BN¹¹⁺ at a bond length of 2, lowest δ state: bounding the mean distance from the nucleus of charge 7 from both sides by a moment bootstrap

An electron moves around two fixed nuclei on the z axis: A, of charge 7, at z = −1, and B, of charge 5, at z = 1. Its distances are a from A and b from B. E is the lowest level with angular momentum 2 about the z axis. In atomic units, without the constant Coulomb energy between A and B,
  H = −∇²/2 + V, with V = −7/a − 5/b.
Take it as known from a trial state that E ≤ −5.05141. The trial state's other means are not bounds, however. The task is to bound the mean distance from the nucleus of charge 7 in the exact state, without a basis set.

The configurations are |a − b| ≤ 2 ≤ a + b. Let c = (a² + b² − 4)/(2ab), the cosine of the angle between the directions to A and B. The lowest state is unique and has no nodes beyond those that its symmetry forces, so it is χ times a function of a and b, where χ = (x + iy)². As ∇²χ = 0, ∇²(χf) = χΔf, where Δf = ∇²f + 2∇χ·∇f/χ. Then
  |∇a|² = 1, |∇b|² = 1, ∇a·∇b = c, Δa = 6/a, Δb = 6/b.
The quantity to bound is the mean of O = a. In the trial state, which comes from a large variational calculation, this mean is about 1.472 (computed).

Let ψ be the lowest state, ⟨X⟩ the mean of X with weight |ψ|², and g = ∇ ln(ψ/χ). For any function f, ⟨f(H − E)⟩ = 0, which after integrating by parts reads
  ⟨f|g|²/2 + f(V − E) − Δf/4⟩ = 0.
For any vector field Y, integrating by parts gives
  ⟨Y·g + div Y/2⟩ = 0,
where div includes the weight |χ|², so that div(h∇v) = ∇h·∇v + hΔv. Here Y and ∇f must stay bounded near the charges, have no jumps, and grow at most like a power, so that no boundary term is left. The bootstrap keeps a few of these identities, forgets that they come from a wave function, and allows any probability distribution of the configuration and of g that satisfies them. The bound is the most extreme mean of any allowed distribution. An identity that this distribution already satisfies can't improve it alone. One that it violates may not either, if other distributions tie with it. To prove a bound, add the identities with multipliers, so that f and Y become sums. Completing the square in g gives
  ⟨f(V − E) − Δf/4 + div Y/2 − |Y|²/(2f)⟩ ≤ 0, provided that f ≥ 0.
As f ≥ 0, this stays true with E raised to −5.05141. Call the function in these brackets U. Then if O + U ≥ C everywhere, ⟨O⟩ ≥ C, and if O − U ≤ C everywhere, ⟨O⟩ ≤ C. “Proved” means that this was verified rigorously for all configurations by Bernstein subdivision. Proved bounds are rounded outwards. Limits are for ε → 0⁺, and a vanishing probability can still add to a mean that is large there. The distributions are rounded, so they meet even the kept identities only to within about 3% of their terms.

Each round scans a list of 26 simple identities for single additions, taking each f with its matching Y. It also looks for groups, by adding all the identities up to some degree and, if they gain, dropping the least useful in turn. It sets aside additions that gain too little, are numerically doubtful, or would bring more than 6 new identities or 14 in all. Of the rest it keeps the one with the largest estimate of ln(old gap/new gap)/(n + 1), even if another has a better bound. Here n is the number of identities added, and the gap is to the trial state's mean of O. Any other additions shown are picked afterwards, and only if their bounds are worse and don't nearly tie. The tests on the distributions also come afterwards, and play no part in the choice.

First the lower bound. Start with (1), (2) and (3):
  (1) f = 1: ⟨|g|²⟩/2 − 7⟨1/a⟩ − 5⟨1/b⟩ − E = 0.
  (2) Y = ∇a: ⟨∇a·g⟩ + 3⟨1/a⟩ = 0.
  (3) Y = ∇b: ⟨∇b·g⟩ + 3⟨1/b⟩ = 0.
With f = 0.03 and Y = 0.14∇a + 0.05∇b, ⟨O⟩ ≥ 0.46 is proved.
The allowed distribution with the smallest ⟨O⟩ is about this one (computed), which no wave function has:
  probability 1 at a = 0.47, b = 2.47 (on the axis, on the side of A), with g = −4.67∇a − 1.67∇b
  probability 1.7ε at a = 2 + ε, b = ε (at B), with g = −4.67∇a − 1.67∇b

Round 1. Some of the candidate identities, tested on this distribution with E = −5.05141:
  (4) f = ab²: ⟨ab²|g|²⟩/2 − 7⟨a⟩/2 − 3⟨b²/a⟩/2 − 5⟨ab⟩ − 7⟨b²⟩ − ⟨bc⟩ − E⟨ab²⟩ = 0.
    Here the left side is 57.6 − 1.6 − 19.5 − 5.8 − 42.7 − 2.5 + 14.5 ≈ 0.0.
  (5) Y = ab²∇a: ⟨ab²∇a·g⟩ + 7⟨b²⟩/2 + ⟨abc⟩ = 0.
    Here the left side is −18.2 + 21.4 + 1.2 ≈ 4.4.
  (6) Y = ab²∇b: ⟨ab²∇b·g⟩ + 4⟨ab⟩ + ⟨b²c⟩/2 = 0.
    Here the left side is −18.2 + 4.6 + 3.1 ≈ −10.5.
  (7) f = b: ⟨b|g|²⟩/2 − 3⟨1/b⟩/2 − 5 − 7⟨b/a⟩ − E⟨b⟩ = 0.
    Here the left side is 49.6 − 3.2 − 5.0 − 36.8 + 12.5 ≈ 17.1.
  (8) Y = b∇a: ⟨b∇a·g⟩ + 3⟨b/a⟩ + ⟨c⟩/2 = 0.
    Here the left side is −15.7 + 15.8 + 0.5 ≈ 0.6.
  (9) f = ab: ⟨ab|g|²⟩/2 − 3⟨a/b⟩/2 − 3⟨b/a⟩/2 − 5⟨a⟩ − 7⟨b⟩ − ⟨c⟩/2 − E⟨ab⟩ = 0.
    Here the left side is 23.3 − 5.4 − 7.9 − 2.4 − 17.3 − 0.5 + 5.9 ≈ −4.3.
  (10) Y = ab∇a: ⟨ab∇a·g⟩ + 7⟨b⟩/2 + ⟨ac⟩/2 = 0.
    Here the left side is −7.36 + 8.65 + 0.24 ≈ 1.53.
  (11) Y = ab∇b: ⟨ab∇b·g⟩ + 7⟨a⟩/2 + ⟨bc⟩/2 = 0.
    Here the left side is −7.36 + 1.65 + 1.24 ≈ −4.47.
  (12) f = a: ⟨a|g|²⟩/2 − 3⟨1/a⟩/2 − 7 − 5⟨a/b⟩ − E⟨a⟩ = 0.
    Here the left side is 9.4 − 3.2 − 7.0 − 18.0 + 2.4 ≈ −16.4.
  (13) Y = a∇a: ⟨a∇a·g⟩ + 7/2 = 0.
    Here the left side is −2.98 + 3.50 ≈ 0.52.
  (14) Y = a∇b: ⟨a∇b·g⟩ + 3⟨a/b⟩ + ⟨c⟩/2 = 0.
    Here the left side is −3.0 + 10.8 + 0.5 ≈ 8.3.
Adding identities to those kept so far would give (computed):
  (4), (5) and (6): ⟨O⟩ ≥ 0.89
  (7) and (8): ⟨O⟩ ≥ 1.23
  (9), (10) and (11): ⟨O⟩ ≥ 0.85
  (12), (13) and (14): ⟨O⟩ ≥ 0.89
Keep (7) and (8). Leaving one of them out would give, for example (computed):
  (7) alone: ⟨O⟩ ≥ 0.65
With f = 0.279 + 0.78b and Y = (2.5b − 0.5)∇a + 1.44∇b, ⟨O⟩ ≥ 1.22 is proved.
The allowed distribution with the smallest ⟨O⟩ is about this one (computed), which no wave function has:
  probability 0.705 at a = 1.07, b = 2.36 (on the side of A), with g = −2.55∇a − 0.68∇b
  probability 0.24 at a = 1.68, b = 1.18 (on the side of B), with g = −2.04∇a − 1.2∇b
  probability 0.055 at a = 1.4, b = 0.6 (between A and B, on the side of B), with g = −1.34∇a − 1.93∇b

Round 2. Some of the candidate identities, tested on this distribution with E = −5.05141:
  (12) as above.
    Here the left side is 4.53 − 1.26 − 7.00 − 3.95 + 6.24 ≈ −1.44.
  (13) as above.
    Here the left side is −3.00 + 3.50 ≈ 0.50.
  (14) as above.
    Here the left side is −2.12 + 2.37 + 0.17 ≈ 0.42.
  (15) Y = b∇b: ⟨b∇b·g⟩ + 7/2 = 0.
    Here the left side is −3.80 + 3.50 ≈ −0.30.
  (16) f = a²: ⟨a²|g|²⟩/2 − 7/2 − 5⟨a²/b⟩ − 7⟨a⟩ − E⟨a²⟩ = 0.
    Here the left side is 5.57 − 3.50 − 5.48 − 8.64 + 8.04 ≈ −4.01.
  (17) Y = a²∇a: ⟨a²∇a·g⟩ + 4⟨a⟩ = 0.
    Here the left side is −3.72 + 4.94 ≈ 1.22.
  (18) Y = a²∇b: ⟨a²∇b·g⟩ + 3⟨a²/b⟩ + ⟨ac⟩ = 0.
    Here the left side is −2.61 + 3.29 + 0.35 ≈ 1.03.
Adding identities to those kept so far would give (computed):
  (12) and (13): ⟨O⟩ ≥ 1.326
  (14): ⟨O⟩ ≥ 1.272
  (15): ⟨O⟩ ≥ 1.268
  (16), (17) and (18): no gain (meaning under about 1% of what is left to gain)
Keep (12) and (13). Leaving one of them out would give, for example (computed):
  (13) alone: ⟨O⟩ ≥ 1.271
  (12) alone: ⟨O⟩ ≥ 1.295
With f = 0.65 − 0.21a + 0.625b and Y = (0.45 − 0.4a + 2b)∇a + 1.25∇b, ⟨O⟩ ≥ 1.322 is proved.
The allowed distribution with the smallest ⟨O⟩ is about this one (computed), which no wave function has:
  probability 0.604 at a = 1.3, b = 1.69 (on the side of A), with g = −2.31∇a − 0.872∇b
  probability 0.27 at a = 0.89, b = 2.89 (on the axis, on the side of A), with g = −2.59∇a − 0.55∇b
  probability 0.076 at a = 1.2, b = 0.8 (between A and B, on the side of B), with g = −1.75∇a − 1.39∇b
  probability 0.05 at a = 4.1, b = 2.1 (on the axis, on the side of B), with g = −2.73∇a − 1.13∇b
  probability 0.0047ε at a = 1/ε + 2, b = 1/ε (far away, on the axis, on the side of B), with g = −3.86∇a

Round 3. Some of the candidate identities, tested on this distribution with E = −5.05141:
  (15) as above.
    Here the left side is −4.03 + 3.50 ≈ −0.53.
  (14) as above.
    Here the left side is −2.44 + 2.28 + 0.16 ≈ 0.00.
  (16) as above.
    Here the left side tends to +∞.
  (9) as above.
    Here the left side tends to +∞.
  (10) as above.
    Here the left side tends to −∞.
  (11) as above.
    Here the left side tends to −∞.
Adding identities to those kept so far would give (computed):
  (14), (15) and (16): ⟨O⟩ ≥ 1.420
  (9), (10) and (11): ⟨O⟩ ≥ 1.334
  (14): no gain
  (15): ⟨O⟩ ≥ 1.338
Keep (14), (15) and (16). Leaving one of them out would give, for example (computed):
  (15) and (16) alone: ⟨O⟩ ≥ 1.389
  (14) and (15) alone: ⟨O⟩ ≥ 1.339
With f = 2.964 − 0.93a + 0.553b + 0.06a² and Y = (5.48 − 2a + 1.8b)∇a + (1.92 + 0.53a − 0.2b)∇b, ⟨O⟩ ≥ 1.418 is proved.
The allowed distribution with the smallest ⟨O⟩ is about this one (computed), which no wave function has:
  probability 0.43 at a = 0.88, b = 2.09 (on the side of A), with g = −2.23∇a − 0.59∇b
  probability 0.32 at a = 1.93, b = 2.59 (on the side of A), with g = −2.22∇a − 0.858∇b
  probability 0.18 at a = 1.58, b = 1.09 (on the side of B), with g = −1.91∇a − 1.13∇b
  probability 0.067 at a = 2.1, b = 1.7 (on the side of B), with g = −1.96∇a − 1.22∇b
  probability 0.003 at a = 0.3, b = 2.3 (on the axis, on the side of A), with g = −2.28∇a − 0.41∇b

Round 4. Some of the candidate identities, tested on this distribution with E = −5.05141:
  (19) Y = b²∇b: ⟨b²∇b·g⟩ + 4⟨b⟩ = 0.
    Here the left side is −7.98 + 8.18 ≈ 0.20.
  (11) as above.
    Here the left side is −5.48 + 4.98 + 0.43 ≈ −0.07.
  (9) as above.
    Here the left side is 10.5 − 1.1 − 2.5 − 7.1 − 14.3 − 0.2 + 14.9 ≈ 0.2.
  (10) as above.
    Here the left side is −7.51 + 7.16 + 0.28 ≈ −0.07.
  (4) as above.
    Here the left side is 24.2 − 5.0 − 5.3 − 14.7 − 31.1 − 0.9 + 33.1 ≈ 0.3.
  (5) as above.
    Here the left side is −17.1 + 15.6 + 1.4 ≈ −0.1.
  (6) as above.
    Here the left side is −12.8 + 11.8 + 1.0 ≈ 0.0.
Adding identities to those kept so far would give (computed):
  (11) and (19): ⟨O⟩ ≥ 1.432
  (9), (10) and (11): ⟨O⟩ ≥ 1.425
  (19): ⟨O⟩ ≥ 1.420
  (11): ⟨O⟩ ≥ 1.422
  (4), (5) and (6): ⟨O⟩ ≥ 1.425
Keep (11) and (19). With f = 3.7864 − 1.02a + 0.4184b + 0.05a² and Y = (6.81 − 2.3a + 1.75b)∇a + (2.457 + 0.74a − 0.4b − 0.14ab + 0.04b²)∇b, ⟨O⟩ ≥ 1.431 is proved.

Now the upper bound. Start with (1), (2) and (3).
No bound is found with these alone, so the search first adds (12) and (14).
With f = 0.003 + 0.313a and Y = 0.25∇a + (0.6a − 0.15)∇b, ⟨O⟩ ≤ 1.94 is proved.
The allowed distribution with the largest ⟨O⟩ is about this one (computed), which no wave function has:
  probability 0.86 at a = 2, b = 4 (on the axis, on the side of A), with g = −0.4∇a − 1.67∇b
  probability 0.14 at a = 1.325, b = 0.675 (between A and B, on the side of B), with g = −0.598∇a − 1.54∇b
  probability 0.21ε at a = 2 + ε, b = ε (at B), with g = −0.4∇a − 1.67∇b
  probability 0.019ε at a = 1/ε, b = 1/ε + 2 (far away, on the axis, on the side of A), with g = −1.92∇b

Round 1. Some of the candidate identities, tested on this distribution with E = −5.05141:
  (15) as above.
    Here the left side is −7.25 + 3.50 ≈ −3.75.
  (8) as above.
    Here the left side is −7.07 + 5.37 + 0.36 ≈ −1.34.
Adding identities to those kept so far would give (computed):
  (15): ⟨O⟩ ≤ 1.76
  (8) and (15): ⟨O⟩ ≤ 1.67
  (8): ⟨O⟩ ≤ 1.90
Keep (8) and (15). With f = 0.32 + 0.466a and Y = (0.9 + 0.35b)∇a + (0.23 + a − 0.3b)∇b, ⟨O⟩ ≤ 1.68 is proved.
The allowed distribution with the largest ⟨O⟩ is about this one (computed), which no wave function has:
  probability 0.756 at a = 1.28, b = 1.9 (on the side of A), with g = −1.71∇a − 1.03∇b
  probability 0.15 at a = 3.15, b = 1.15 (on the axis, on the side of B), with g = −0.729∇a − 1.7∇b
  probability 0.08 at a = 2.8, b = 4.8 (on the axis, on the side of A), with g = −1.59∇a − 0.979∇b
  probability 0.014 at a = 0.65, b = 1.35 (between A and B, on the side of A), with g = −2.2∇a − 0.763∇b

Round 2. Some of the candidate identities, tested on this distribution with E = −5.05141:
  (20) f = b²: ⟨b²|g|²⟩/2 − 7/2 − 7⟨b²/a⟩ − 5⟨b⟩ − E⟨b²⟩ = 0.
    Here the left side is 13.4 − 3.5 − 20.2 − 10.1 + 24.2 ≈ 3.8.
  (21) Y = b²∇a: ⟨b²∇a·g⟩ + 3⟨b²/a⟩ + ⟨bc⟩ = 0.
    Here the left side is −10.6 + 8.7 + 0.9 ≈ −1.0.
  (19) as above.
    Here the left side is −9.19 + 8.05 ≈ −1.14.
  (7) as above.
    Here the left side is 5.3 − 0.8 − 5.0 − 9.4 + 10.2 ≈ 0.3.
  (16) as above.
    Here the left side is 9.5 − 3.5 − 10.4 − 11.7 + 17.0 ≈ 0.9.
  (17) as above.
    Here the left side is −7.68 + 6.69 ≈ −0.99.
  (18) as above.
    Here the left side is −7.04 + 6.24 + 0.94 ≈ 0.14.
  (13) as above.
    Here the left side is −3.65 + 3.50 ≈ −0.15.
Adding identities to those kept so far would give (computed):
  (19), (20) and (21): ⟨O⟩ ≤ 1.651
  (7): ⟨O⟩ ≤ 1.656
  (16), (17) and (18): ⟨O⟩ ≤ 1.598
  (13): ⟨O⟩ ≤ 1.658
Keep (16), (17) and (18). Leaving one of them out would give, for example (computed):
  (16) and (17) alone: ⟨O⟩ ≤ 1.660
With f = 1.048 + 0.086a + 0.12a² and Y = (2.05 + 0.22b − 0.007a²)∇a + (0.9 + 0.25a − 0.33b + 0.36a²)∇b, ⟨O⟩ ≤ 1.604 is proved.
The allowed distribution with the largest ⟨O⟩ is about this one (computed), which no wave function has:
  probability 0.6 at a = 1.17, b = 1.94 (on the side of A), with g = −1.88∇a − 0.796∇b
  probability 0.25 at a = 2.04, b = 2.41 (on the side of A), with g = −1.48∇a − 1.23∇b
  probability 0.11 at a = 2.38, b = 0.86 (on the side of B), with g = −1.14∇a − 1.68∇b
  probability 0.04 at a = 3.1, b = 5.1 (on the axis, on the side of A), with g = −1.26∇a − 1.4∇b

Round 3. Some of the candidate identities, tested on this distribution with E = −5.05141:
  (9) as above.
    Here the left side is 9.9 − 1.4 − 2.1 − 8.0 − 14.5 − 0.2 + 17.4 ≈ 1.1.
  (11) as above.
    Here the left side is −6.55 + 5.59 + 0.46 ≈ −0.50.
  (10) as above.
    Here the left side is −7.73 + 7.23 + 0.38 ≈ −0.12.
  (13) as above.
    Here the left side is −3.48 + 3.50 ≈ 0.02.
  (20) as above.
    Here the left side is 13.8 − 3.5 − 21.1 − 10.3 + 24.4 ≈ 3.3.
  (21) as above.
    Here the left side is −10.9 + 9.0 + 0.9 ≈ −1.0.
  (19) as above.
    Here the left side is −8.91 + 8.26 ≈ −0.65.
Adding identities to those kept so far would give (computed):
  (13): ⟨O⟩ ≤ 1.596
  (19), (20) and (21): ⟨O⟩ ≤ 1.551
  (9), (10) and (11): ⟨O⟩ ≤ 1.515
Keep (9), (10) and (11). Leaving one of them out would give, for example (computed):
  (9) and (11) alone: ⟨O⟩ ≤ 1.569
  (9) and (10) alone: ⟨O⟩ ≤ 1.558
With f = 1.214 + 0.637a + 0.055a² + 0.03ab and Y = (3.059 + 0.07b − 0.16a² + 0.6ab)∇a + (0.219 + 1.73a + 0.1b + 0.3a² − 0.5ab)∇b, ⟨O⟩ ≤ 1.517 is proved.
One more round was tried, but did not end in a better proved bound.

Together, 1.431 ≤ ⟨O⟩ ≤ 1.517.